Concavity between exact solutions for a sextic potential on the half-line

(a) A particle on the half-line x > 0, with ψ(0) = 0, has H = −d²/dx² + V with V = x⁶/4 − 3x⁴ + 5x² (ħ²/2m = 1). E₀ is its lowest energy. Enclose E₀ using nearby potentials whose lowest states are known in closed form.
(b) As in (a), with V = x⁶ − 6x⁴ + x².

Bounds, including those on roots, are rounded outwards (lower ones down, upper ones up). Gaps and percentages come from the rounded numbers as printed.

(a) Writing ψ = xf(x) makes f a radial function in 3 dimensions, with ∇²f = f″ + 2f′/x and weight x².

Let λ be the coefficient of x² in V, here 5. The lowest level E(λ) is a minimum of linear functions, so it is concave. With φ = e^(3x²/2 − x⁴/8),
  Hφ = [(λ − 13/2)x² − 9]φ
  H(x²φ) = [(λ − 9/2)x⁴ − 21x² − 6]φ
  H(x⁴φ) = [(λ − 5/2)x⁶ − 33x⁴ − 20x²]φ
At λ = 13/2 − 2N, H keeps polynomials of degree N in x², times φ. The N + 1 eigenfunctions so found have at most N nodes in x > 0, so they are the lowest.

N = 0, λ = 13/2: E = −9.

N = 1, λ = 9/2: the matrix [[−9, −6], [−2, −21]] has the characteristic polynomial E² + 30E + 177, with lowest root −15 − 4√3, between −21.9283 and −21.9282.

N = 2, λ = 5/2: the matrix [[−9, −6, 0], [−4, −21, −20], [0, −2, −33]] has the characteristic polynomial E³ + 63E² + 1115E + 5085, with lowest root between −35.8634 and −35.8633.

The chord from N = 0 to 1 lies under the curve, so E₀ ≥ (1/4)(−9) + (3/4)(−21.9283) ≥ −18.6963. The chord from N = 2 to 1, continued, lies over it: E₀ ≤ (5/4)(−21.9282) − (1/4)(−35.8634) ≤ −18.4444.

A rough trial state does no better. Take f = φ = x^(49/2) e^(−2x²), so that f′/φ = 49/(2x) − 4x. Averaging over the normalized φ², ⟨xⁿ⁺²⟩/⟨xⁿ⟩ = (n + 52)/8, so ⟨1/x²⟩ = 4/25, ⟨x²⟩ = 13/2, ⟨x⁴⟩ = 351/8 and ⟨x⁶⟩ = 2457/8. Then
  kinetic = ⟨16x² − 196 + 2401/(4x²)⟩ = 104 − 196 + 2401/25 = 101/25
  potential = ⟨x⁶/4 − 3x⁴ + 5x²⟩ = 2457/32 − 1053/8 + 65/2 = −715/32
and E₀ ≤ 101/25 − 715/32 = −14643/800 < −18.3037.

So −18.6963 ≤ E₀ ≤ −18.4444, a gap of 3.3% of the zero-point energy (7.66). Numerically (uncertified) E₀ ≈ −18.59357. On the same scale the lower bound misses it by 1.3%, and the upper bounds −18.4444 and −18.3037 by 1.9% and 3.8%.

(b) Let λ be the coefficient of x² in V, here 1. With φ = e^(3x²/2 − x⁴/4),
  Hφ = [(λ − 4)x² − 9]φ
  H(x²φ) = [λx⁴ − 21x² − 6]φ
  H(x⁴φ) = [(λ + 4)x⁶ − 33x⁴ − 20x²]φ
At λ = 4 − 4N, H keeps polynomials of degree N in x², times φ.

N = 0, λ = 4: E = −9.

N = 1, λ = 0: the matrix [[−9, −6], [−4, −21]] has the characteristic polynomial E² + 30E + 165, with lowest root −15 − 2√15, between −22.746 and −22.7459.

N = 2, λ = −4: the matrix [[−9, −6, 0], [−8, −21, −20], [0, −4, −33]] has the characteristic polynomial E³ + 63E² + 1051E + 3933, with lowest root between −38.1576 and −38.1575.

The chord from N = 0 to 1 lies under the curve, so E₀ ≥ (1/4)(−9) + (3/4)(−22.746) ≥ −19.3095. The chord from N = 2 to 1, continued, lies over it: E₀ ≤ (5/4)(−22.7459) − (1/4)(−38.1576) ≤ −18.8929.

A rough trial state does no better. Take f = φ = x^(29/2) e^(−9x²/4), so that f′/φ = 29/(2x) − 9x/2. Averaging over the normalized φ², ⟨xⁿ⁺²⟩/⟨xⁿ⟩ = (n + 32)/9, so ⟨1/x²⟩ = 3/10, ⟨x²⟩ = 32/9, ⟨x⁴⟩ = 1088/81 and ⟨x⁶⟩ = 4352/81. Then
  kinetic = ⟨81x²/4 − 261/2 + 841/(4x²)⟩ = 72 − 261/2 + 2523/40 = 183/40
  potential = ⟨x⁶ − 6x⁴ + x²⟩ = 4352/81 − 2176/27 + 32/9 = −1888/81
and E₀ ≤ 183/40 − 1888/81 = −60697/3240 < −18.7336.

So −19.3095 ≤ E₀ ≤ −18.8929, a gap of 4.7% of the zero-point energy (8.91). Numerically (uncertified) E₀ ≈ −19.13468. On the same scale the lower bound misses it by 2.0%, and the upper bounds −18.8929 and −18.7336 by 2.7% and 4.5%.